Quantum Max Cut on a graph with 10 vertices and 18 edges

On 10 qubits, hᵢⱼ = (1 − SWAPᵢⱼ)/2 projects on a singlet. Bound the top eigenvalue λ of Σ hᵢⱼ over the 18 edges 1–2, 1–6, 1–8, 2–3, 2–4, 3–4, 3–7, 3–10, 4–5, 4–8, 5–6, 5–9, 6–7, 7–8, 7–9, 8–9, 8–10, 9–10.

Bounds are rounded outwards (lower ones down, upper ones up). Percentages come from the printed bounds, and the share of λ that the matching achieves is rounded down.

Any state's score bounds λ from below. A maximum cut, {1,4,5,7,10} | {2,3,6,8,9}, misses 2–3, 4–5, 8–9, and scores 15/2 as a product state. Singlets on the matching 1–8, 2–4, 3–10, 5–9, 6–7 leave 1/4 on the other edges, and score 5 + 13/4 = 8.25.

From above, a star of d edges has Σh ≤ (d+1)/2, so the positive parts of 2⟨h⟩ − 1 form a fractional matching. Its dual, yᵢ + yⱼ ≥ 1 with y = 1/2 on every vertex, gives λ ≤ (18 + 5)/2 = 11.5.

Squares of Hermitian operators are nonnegative, and expand by h² = h and {hᵢⱼ, hᵢₖ} = (hᵢⱼ + hᵢₖ − hⱼₖ)/2.
  (5 − 3h₁,₂ − 2(h₁,₆ + h₁,₈))² = 25 − 15h₁,₂ − 11(h₁,₆ + h₁,₈) − 3(h₂,₆ + h₂,₈) − 2h₆,₈, weight 56
  (7 − 3(h₂,₃ + h₃,₇) − 2h₃,₄ − 4h₃,₁₀)² = 49 − 19.5(h₂,₃ + h₃,₇) − 14h₃,₄ − 24h₃,₁₀ − 3(h₂,₄ + h₄,₇) − 4.5h₂,₇ − 6(h₂,₁₀ + h₇,₁₀) − 4h₄,₁₀, weight 14
  (7 − 3(h₂,₄ + h₄,₅) − h₃,₄ − 4h₄,₈)² = 49 − 21(h₂,₄ + h₄,₅) − 8h₃,₄ − 26h₄,₈ − 1.5(h₂,₃ + h₃,₅) − 4.5h₂,₅ − 6(h₂,₈ + h₅,₈) − 2h₃,₈, weight 11
  (2 − (h₄,₅ + h₅,₆ + h₅,₉))² = 4 − 2(h₄,₅ + h₅,₆ + h₅,₉) − 0.5(h₄,₆ + h₄,₉ + h₆,₉), weight 306
  (7 − 3(h₁,₆ + h₅,₆) − 4h₆,₇)² = 49 − 22.5(h₁,₆ + h₅,₆) − 28h₆,₇ − 4.5h₁,₅ − 6(h₁,₇ + h₅,₇), weight 10
  (7 − 3(h₃,₇ + h₆,₇ + h₇,₉) − 2h₇,₈)² = 49 − 21(h₃,₇ + h₆,₇ + h₇,₉) − 15h₇,₈ − 4.5(h₃,₆ + h₃,₉ + h₆,₉) − 3(h₃,₈ + h₆,₈ + h₈,₉), weight 26
  (6 − h₁,₈ − 3h₄,₈ − 2(h₇,₈ + h₈,₉ + h₈,₁₀))² = 36 − 6.5h₁,₈ − 16.5h₄,₈ − 12(h₇,₈ + h₈,₉ + h₈,₁₀) − 1.5h₁,₄ − (h₁,₇ + h₁,₉ + h₁,₁₀) − 3(h₄,₇ + h₄,₉ + h₄,₁₀) − 2(h₇,₉ + h₇,₁₀ + h₉,₁₀), weight 34
  (10 − 4(h₅,₉ + h₇,₉ + h₈,₉) − 5h₉,₁₀)² = 100 − 38(h₅,₉ + h₇,₉ + h₈,₉) − 45h₉,₁₀ − 8(h₅,₇ + h₅,₈ + h₇,₈) − 10(h₅,₁₀ + h₇,₁₀ + h₈,₁₀), weight 6
  (5 − 3(h₃,₁₀ + h₉,₁₀) − 2h₈,₁₀)² = 25 − 13.5(h₃,₁₀ + h₉,₁₀) − 10h₈,₁₀ − 3(h₃,₈ + h₈,₉) − 4.5h₃,₉, weight 37
  (3 − 2(h₂,₃ + h₂,₄ + h₃,₄))² = 9 − 6(h₂,₃ + h₂,₄ + h₃,₄), weight 93
The weighted sum is ≥ 0, with constant 56×25 + 14×49 + 11×49 + 306×4 + 10×49 + 26×49 + 34×36 + 6×100 + 37×25 + 93×9 = 9199. Dropping non-edges, each coefficient of −h should reach 841:
  1–2: 56×15 = 840, short by 1
  1–6: 56×11 + 10×22.5 = 841
  1–8: 56×11 + 34×6.5 = 837, short by 4
  2–3: 14×19.5 + 11×1.5 + 93×6 = 847.5
  2–4: 14×3 + 11×21 + 93×6 = 831, short by 10
  3–4: 14×14 + 11×8 + 93×6 = 842
  3–7: 14×19.5 + 26×21 = 819, short by 22
  3–10: 14×24 + 37×13.5 = 835.5, short by 5.5
  4–5: 11×21 + 306×2 = 843
  4–8: 11×26 + 34×16.5 = 847
  5–6: 306×2 + 10×22.5 = 837, short by 4
  5–9: 306×2 + 6×38 = 840, short by 1
  6–7: 10×28 + 26×21 = 826, short by 15
  7–8: 26×15 + 34×12 + 6×8 = 846
  7–9: 26×21 + 34×2 + 6×38 = 842
  8–9: 26×3 + 34×12 + 6×38 + 37×3 = 825, short by 16
  8–10: 34×12 + 6×10 + 37×10 = 838, short by 3
  9–10: 34×2 + 6×45 + 37×13.5 = 837.5, short by 3.5
Since h ≤ 1, λ ≤ (9199 + 85)/841 < 11.0393.

Diagonalization certifies 9.9995 ≤ λ ≤ 9.9996. Measured from the lower end, the stars are 15% off and these squares 10%. At level k of a hierarchy, a semidefinite program finds the best sum of squares of degree-k polynomials in Paulis or swaps:
  Pauli level 1 (45 moments): λ ≤ 13.9571, 40% off
  swap level 1 (675 moments, 0.1 s): λ ≤ 10.1833, 1.8% off
  Pauli level 2 (675 moments, 0.3 s): λ ≤ 10.0566, 0.57% off

Uncertified ⟨h⟩ at swap level 1 (in brackets, the top eigenstate): 0.74 (0.75) on 1–2, 0.54 (0.46) on 1–6, 0.60 (0.64) on 1–8, 0.30 (0.17) on 2–3, 0.65 (0.71) on 2–4, 0.46 (0.46) on 3–4, 0.60 (0.60) on 3–7, 0.76 (0.79) on 3–10, 0.44 (0.32) on 4–5, 0.66 (0.68) on 4–8, 0.64 (0.67) on 5–6, 0.73 (0.77) on 5–9, 0.66 (0.68) on 6–7, 0.48 (0.46) on 7–8, 0.57 (0.58) on 7–9, 0.27 (0.23) on 8–9, 0.52 (0.51) on 8–10, 0.57 (0.53) on 9–10. The relaxation puts 12.026 on the 36 pairs within {1,3…10}, where a total spin ≥ 1/2 allows (9 − 1)(9 + 3)/8 = 12. That constraint alone gives 10.1816, closing 1% of the gap.

Total spin 5 scores 0. For each lower total spin S, the top eigenvalue, and its bound from swap level 1 with ⟨hS²⟩ = S(S+1)⟨h⟩ imposed:
  S = 4, irrep [9,1], dimension 10 − 1 = 9: 3.453; bound 3.454
  S = 3, irrep [8,2], dimension 45 − 10 = 35: 6.013; bound 6.226
  S = 2, irrep [7,3], dimension 120 − 45 = 75: 8.004; bound 8.306
  S = 1, irrep [6,4], dimension 210 − 120 = 90: 9.319; bound 9.639
  S = 0, irrep [5,5], dimension 252 − 210 = 42: 10.000; bound 10.161
Only S = 0 has a bound reaching λ.

By the printed squares alone, the matching achieves 8.25/11.0393 ≥ 74.7% of λ.